Two protons and five neutrons in the 0f7/2 shell with an attraction in J = 6 pairs alone: bounds on the lowest I = 7/2, T = 3/2 level

Two protons and five neutrons occupy one j = 7/2 orbit, a finite basis of 16 states. In MeV,
H = −n₆,
where n_J counts the pairs of angular momentum J = 0, …, 7 (isospin 1 for even J, 0 for odd). The lowest level thus has as many J = 6 pairs as its quantum numbers permit. Bound E, the lowest of the 13 levels with total spin I = 7/2 and isospin T = 3/2.

After allowing for any numerical error, bounds are rounded outwards (lower ones down, upper ones up), and the certificate's collected terms down. Gaps and percentages come from the printed numbers.

⟨H⟩ depends only on the mean n_J ≥ 0, so minimizing it under any conditions that every state obeys bounds E from below. There are 7·6/2 = 21 pairs, so E ≥ 21·(−1) = −21. Written as a sum over pairs, T² fixes Y = n₀ + n₂ + n₄ + n₆ at T(T + 1)/2 + 3·7·5/8 = 15. Likewise I² fixes X = 2 n₁ + 6 n₂ + 12 n₃ + 20 n₄ + 30 n₅ + 42 n₆ + 56 n₇ at I(I + 1) + 7·5·j(j + 1) = 63/4 + 2205/4 = 567. These sum rules give −13.22, at n₀ = 25/14, n₁ = 6 and n₆ = 185/14.

The square of the rank-k multipole operator (k = 2, …, 7) can't be negative. Recoupled into pairs, it is G_k = 7 + 2 Σ R_k(J) n_J ≥ 0, with R_k(J) = −8(−1)^J{7/2 7/2 J; 7/2 7/2 k} (a 6j symbol). The isovector one (k ≥ 1) is G′_k = 21 + 2 (Σ_(J even) − 3 Σ_(J odd)) R_k(J) n_J ≥ 0. The SO(5) quasi-spin Casimir gives n₀ = [(7 − v)(15 − v)/4 + t(t + 1) − 15/4]/8 at seniority v and reduced isospin t. State counting allows (v, t) = (1, 1/2), (3, 1/2), (5, 3/2) and (5, 1/2), with n₀ = 9/4, 9/8, 5/8 and 1/4, so 1/4 ≤ n₀ ≤ 9/4.

Of these 15 inequalities the minimum violates four. Each step imposes the violated one that raises the bound most. Bounds come from the unrounded minima.
1. G₃ = 7 − (462 n₀ + 286 n₁ + 22 n₂ − 186 n₃ − 202 n₄ + 6 n₅ + 238 n₆ − 98 n₇)/231 is −17.6 there. Imposing G₃ ≥ 0 gives E ≥ −11.22, at n₂ = 207/56, n₃ = 6, n₄ ≈ 0.0877 and n₆ = 987/88. In its place, G′₇ (which was −11) would give −12.35, G′₂ (which was −13) would give −12.61 and G₅ (which was −0.41) would give −13.20.
2. G₄ = 7 + (1386 n₀ + 506 n₁ − 462 n₂ − 606 n₃ + 154 n₄ + 618 n₅ − 462 n₆ + 98 n₇)/693 is −8.17 there. Imposing G₄ ≥ 0 gives E ≥ −10.24, at n₀ ≈ 0.576, n₁ ≈ 1.86, n₃ ≈ 4.14, n₄ ≈ 4.19 and n₆ ≈ 10.23. In its place, G′₃ (which was −5.3) would give −10.96, n₀ ≥ 1/4 would give −11.11 and G′₆ (which was −0.64) would give −11.17.
3. G₅ = 7 − (6006 n₀ + 286 n₁ − 3146 n₂ + 78 n₃ + 2678 n₄ − 2178 n₅ + 742 n₆ − 98 n₇)/3003 is −0.70 there. Imposing G₅ ≥ 0 gives E ≥ −10.21, at n₀ ≈ 0.1719, n₁ ≈ 2.380, n₂ ≈ 0.1597, n₃ ≈ 3.620, n₄ ≈ 4.465 and n₆ ≈ 10.204.
4. Imposing n₀ ≥ 1/4 gives E ≥ −10.20, at n₀ = 1/4, n₁ ≈ 2.25, n₂ ≈ 0.185, n₃ ≈ 3.70, n₄ ≈ 4.37, n₅ ≈ 0.0474 and n₆ ≈ 10.19. In its place, G′₂ (which was −0.88) would give −10.20.
Now all 15 hold. For a certificate, subtract the conditions with rounded multipliers, collect terms, and give all 21 pairs the lowest coefficient:
H ≥ H − 0.2647 G₃ − 0.2398 G₄ − 0.1235 G₅ − 0.1421 (n₀ − 1/4) + 0.04278 (Y − 15) + 0.01646 (X − 567)
≥ −14.3350 + 0.1974 n₀ + 0.1973 n₁ + 0.1972 n₂ + 0.1972 n₃ + 0.1973 n₄ + 0.1972 n₅ + 0.1972 n₆ + 0.7715 n₇
≥ −14.3350 + 21·0.1972 ≥ −10.20.
Leaving out one group at a time, the linear program falls to −12.32 without the odd-rank G_k, to −10.86 without the even-rank G_k and by just 0.001 (before rounding) without seniority, and can spare the G′_k.

Trial states in this sector bound E from above. The one of seniority 1, with n_J ≈ 2.25, 0.50, 2.36, 1.17, 4.25, 1.83, 6.14, 2.50, gives E ≤ −6.13. One of greatest G₂, with n_J ≈ 1.41, 0.87, 3.83, 1.16, 3.82, 0.74, 5.93, 3.22, gives E ≤ −5.93. The best I = 7/2, T = 3/2 vector in 103 determinants (0.2 s), with n_J ≈ 0.37, 1.06, 2.12, 2.11, 4.48, 2.26, 8.03, 0.57, gives E ≤ −8.03. The best vector's excess of 2.17 MeV over −10.20 comes from the certificate's terms (multiplier times value in the unrounded state), led by 0.2398·3.00 for G₄ (33%), 0.2647·2.27 for G₃ (28%), 0.1235·4.01 for G₅ (23%) and 0.5743·0.570 for n₇ (15%).

For O of the form a†a†a† (T1) or a†a†a (T2), the three-body terms of O†O + OO† ≥ 0 cancel, which leaves 37 matrix conditions on the n_J, of size ≤ 8. Step 4 violates 18, above all T2 at rank 3/2 and isospin 1/2. That one implies −26 n₀ − 85 n₁ + 73 n₂ + 29 n₃ + 19 n₄ + 143 n₅ − 31 n₆ − 17 n₇ ≥ 0, where step 4 has −303, and this cut alone gives −9.99. With all 37, a minimum (uncertified) has n_J ≈ 0.25, 1.41, 1.44, 2.71, 4.32, 1.78, 8.99, 0.10.
conditions | E ≥ | gap | time
sum rules | −13.22 | 485% | <1 ms
linear program | −10.20 | 203% | 2 ms
+ T1 | −9.46 | 134% | 30 ms
+ T2 | −9.00 | 91% | 70 ms
Gaps to the upper bound are shares of the 1.07 MeV of binding below −6.96, the mean energy of all T = 3/2 states. So −9.00 ≤ E ≤ −8.03 MeV, with the lower bound from the T2 row, whose own certificate isn't printed.

For 7 nucleons and I = 7/2, each isospin has its own value of Y, and so its own two lower bounds and upper bound:
T | levels | linear program | + T1, T2 | E ≤
1/2 | 20 | −9.97 | −8.72 | −7.31
3/2 | 13 | −10.20 | −9.00 | −8.03
5/2 | 3 | −10.20 | −9.48 | −8.35
7/2 | 1 | −10.05 | −9.90 | −9.74
This proves that T = 7/2 lies lowest, by at least 0.26 MeV.